Three lower bounds compared for a three-term power-law potential on the half-line

(a) A particle on the half-line x > 0, with ψ(0) = 0, has H = −d²/dx² + V with V = x⁴ + x²/4 − 1/x (ħ²/2m = 1). E₀ is its lowest energy. Bound E₀ by a solvable potential, by a factorization and by Temple's inequality.
(b) As in (a), with V = 2x⁴ + x²/4 − 1/x.

Bounds are rounded outwards (lower ones down, upper ones up), and energy variances are rounded up. Gaps, percentages and ratios of misses come from the rounded numbers as printed.

(a) Writing ψ = xf(x) makes f a radial function in 3 dimensions, with ∇²f = f″ + 2f′/x and weight x².

The isotonic potential V₀ = 64x²/25 − 51/(400x²) has levels eₙ = (8/5)(4n + 27/10). Since
  x²(V − V₀ + 2669/1200) = x⁶ − 231x⁴/100 + 2669x²/1200 − x + 51/400 = (x − 1)²[x(x − 1/3)²(x + 21/8) + (2021/900)(x − 933/4042)² + 127/16168] + x⁵/24 ≥ 0
min–max gives E₀ ≥ 108/25 − 2669/1200 = 503/240.

For real W(x), integrating ‖f′ + Wf‖² by parts gives H = A†A + U, with A = d/dx + W and U = V + div W − W², where div W = W′ + 2W/x (it is enough to treat f that vanish near x = 0). As A†A ≥ 0, E₀ ≥ inf U, and a number lies under U if the difference can be written with no negative term. With W = bx² + a, U = (1 − b²)x⁴ + (1/4 − 2ab)x² + 4bx − a² + (2a − 1)/x, and inf U is largest near a = 0.920 and b = 0.964. For W = 19x²/20 + 9/10,
  div W = 19x/5 + 9/(5x) and W² = 361x⁴/400 + 171x²/100 + 81/100
  U = 39x⁴/400 − 73x²/50 + 19x/5 − 81/100 + 4/(5x)
  x(U − 2039/900) = 39x⁵/400 − 73x³/50 + 19x²/5 − 692x/225 + 4/5 = (x − 2/3)²[(x − 2)²(39x/400 + 49/115) + (54/575)(x − 1/12)²] + (19/72)(x − 2/5)² ≥ 0
so E₀ ≥ 2039/900 > 2.26.

Let E₁ be the next level. The isotonic potential V₀ = 4x² − 5/(36x²) has levels eₙ = 2(4n + 8/3). Since
  x²(V − V₀ + 17/4) = x⁶ − 15x⁴/4 + 17x²/4 − x + 5/36 = (x − 4/3)²[(x − 1/6)²(x² + 3x + 17/9) + 2x²/3 + x/36] + 5x/81 + 133/2916 ≥ 0
min–max gives E₁ ≥ 40/3 − 17/4 = 109/12 > 9. If E₁ ≥ ρ, then (H − E₀)(H − ρ) ≥ 0, so a state of mean energy η < ρ and variance σ² gives Temple's bounds η − σ²/(ρ − η) ≤ E₀ ≤ η.

For f = (1 + 3x)φ with φ = e^(−3x), (H − 3)f = (3x⁵ + x⁴ + 3x³/4 + x²/4 − 36x + 21 − 1/x)φ. Averaging over the normalized φ², ⟨xⁿ⁺¹⟩/⟨xⁿ⟩ = (n + 3)/6, so ⟨1/x²⟩ = 18, ⟨1/x⟩ = 3, ⟨x⟩ = 1/2, ⟨x²⟩ = 1/3, ⟨x³⟩ = 5/18, ⟨x⁴⟩ = 5/18, ⟨x⁵⟩ = 35/108, ⟨x⁶⟩ = 35/81, ⟨x⁷⟩ = 35/54, ⟨x⁸⟩ = 175/162, ⟨x⁹⟩ = 1925/972 and ⟨x¹⁰⟩ = 1925/486. Then
  ‖f‖² = ⟨9x² + 6x + 1⟩ = 3 + 3 + 1 = 7
  (f, (H − 3)f) = ⟨9x⁶ + 6x⁵ + 13x⁴/4 + 3x³/2 − 431x²/4 + 27x + 18 − 1/x⟩ = 35/9 + 35/18 + 65/72 + 5/12 − 431/12 + 27/2 + 18 − 3 = −19/72
  ‖(H − 3)f‖² = ⟨9x¹⁰ + 6x⁹ + 11x⁸/2 + 3x⁷ − 3439x⁶/16 + 435x⁵/8 − 287x⁴/16 + 23x³/2 + 1305x² − 3025x/2 + 513 − 42/x + 1/x²⟩ = 1925/54 + 1925/162 + 1925/324 + 35/18 − 120365/1296 + 5075/288 − 1435/288 + 115/36 + 435 − 3025/4 + 513 − 126 + 18 = 80515/1296
so η = 3 + (−19/72)/7 = 1493/504 and σ² = (80515/1296)/7 − (19/504)² < 8.88. Thus E₀ ≥ 1493/504 − 8.88/(9 − 1493/504) > 1.49.

So 2.26 ≤ E₀ ≤ 2.97, a gap of 24% of the kinetic energy (2.93). Numerically (uncertified) E₀ ≈ 2.512. On the same scale the lower bounds 2.09, 2.26 and 1.49 miss it by 14%, 8.6% and 35%, and the upper by 16%. Here the factorization comes 0.422/0.252 ≈ 1.7 times closer than the solvable potential.

(b) The isotonic potential V₀ = 4x² − 7/(64x²) has levels eₙ = 2(4n + 11/4). Since
  x²(V − V₀ + 5843/2160) = 2x⁶ − 15x⁴/4 + 5843x²/2160 − x + 7/64 = (x − 9/10)²[(x − 1/5)²(2x² + 22x/5 + 279/100) + 11x/500 + 2317/270000] + (3007/90000)(x − 3/5)² ≥ 0
min–max gives E₀ ≥ 11/2 − 5843/2160 = 6037/2160.

With W = kx² + bx + a, U = (2 − k²)x⁴ − 2bkx³ + (−2ak − b² + 1/4)x² + (4k − 2ab)x + 3b − a² + (2a − 1)/x, and inf U is largest near a = 0.628, b = 0.668 and k = 1.01. For W = x² + 17x/25 + 31/50,
  div W = 4x + 51/25 + 31/(25x) and W² = x⁴ + 34x³/25 + 1064x²/625 + 527x/625 + 961/2500
  U = x⁴ − 34x³/25 − 3631x²/2500 + 1973x/625 + 4139/2500 + 6/(25x)
  x(U − 161/50) = x⁵ − 34x⁴/25 − 3631x³/2500 + 1973x²/625 − 3911x/2500 + 6/25 = (x − 3/8)²[x(x − 1)² + (139/100)(x − 11/10)² + 299x/40000 + 1823/80000] + 253x/102400 + 57/204800 ≥ 0
so E₀ ≥ 161/50 = 3.22.

The isotonic potential V₀ = 25x²/4 − 9/(100x²) has levels eₙ = (5/2)(4n + 14/5). Since
  x²(V − V₀ + 211/40) = 2x⁶ − 6x⁴ + 211x²/40 − x + 9/100 = (x − 6/5)²[(7225/5184)(x − 18/85)² + 2x⁴ + 24x³/5 + 805x²/648] + 173x⁴/43200 + 7x³/1500 ≥ 0
min–max gives E₁ ≥ 17 − 211/40 = 469/40 > 23/2.

For f = (1 + 3x)φ with φ = e^(−3x), (H − 4)f = (6x⁵ + 2x⁴ + 3x³/4 + x²/4 − 39x + 20 − 1/x)φ. Averaging over the normalized φ², ⟨xⁿ⁺¹⟩/⟨xⁿ⟩ = (n + 3)/6, so ⟨1/x²⟩ = 18, ⟨1/x⟩ = 3, ⟨x⟩ = 1/2, ⟨x²⟩ = 1/3, ⟨x³⟩ = 5/18, ⟨x⁴⟩ = 5/18, ⟨x⁵⟩ = 35/108, ⟨x⁶⟩ = 35/81, ⟨x⁷⟩ = 35/54, ⟨x⁸⟩ = 175/162, ⟨x⁹⟩ = 1925/972 and ⟨x¹⁰⟩ = 1925/486. Then
  ‖f‖² = ⟨9x² + 6x + 1⟩ = 3 + 3 + 1 = 7
  (f, (H − 4)f) = ⟨18x⁶ + 12x⁵ + 17x⁴/4 + 3x³/2 − 467x²/4 + 21x + 17 − 1/x⟩ = 70/9 + 35/9 + 85/72 + 5/12 − 467/12 + 21/2 + 17 − 3 = −83/72
  ‖(H − 4)f‖² = ⟨36x¹⁰ + 24x⁹ + 13x⁸ + 6x⁷ − 7463x⁶/16 + 675x⁵/8 + 153x⁴/16 + 13x³/2 + 3059x²/2 − 3121x/2 + 478 − 40/x + 1/x²⟩ = 3850/27 + 3850/81 + 2275/162 + 35/9 − 261205/1296 + 875/32 + 85/32 + 65/36 + 3059/6 − 3121/4 + 478 − 120 + 18 = 186491/1296
so η = 4 + (−83/72)/7 = 1933/504 and σ² = (186491/1296)/7 − (83/504)² < 20.6. Thus E₀ ≥ 1933/504 − 20.6/(23/2 − 1933/504) > 1.14.

So 3.22 ≤ E₀ ≤ 3.84, a gap of 17% of the kinetic energy (3.60). Numerically (uncertified) E₀ ≈ 3.290. On the same scale the lower bounds 2.79, 3.22 and 1.14 miss it by 14%, 1.9% and 60%, and the upper by 15%. Here the factorization comes 0.5/0.07 ≈ 7.1 times closer than the solvable potential.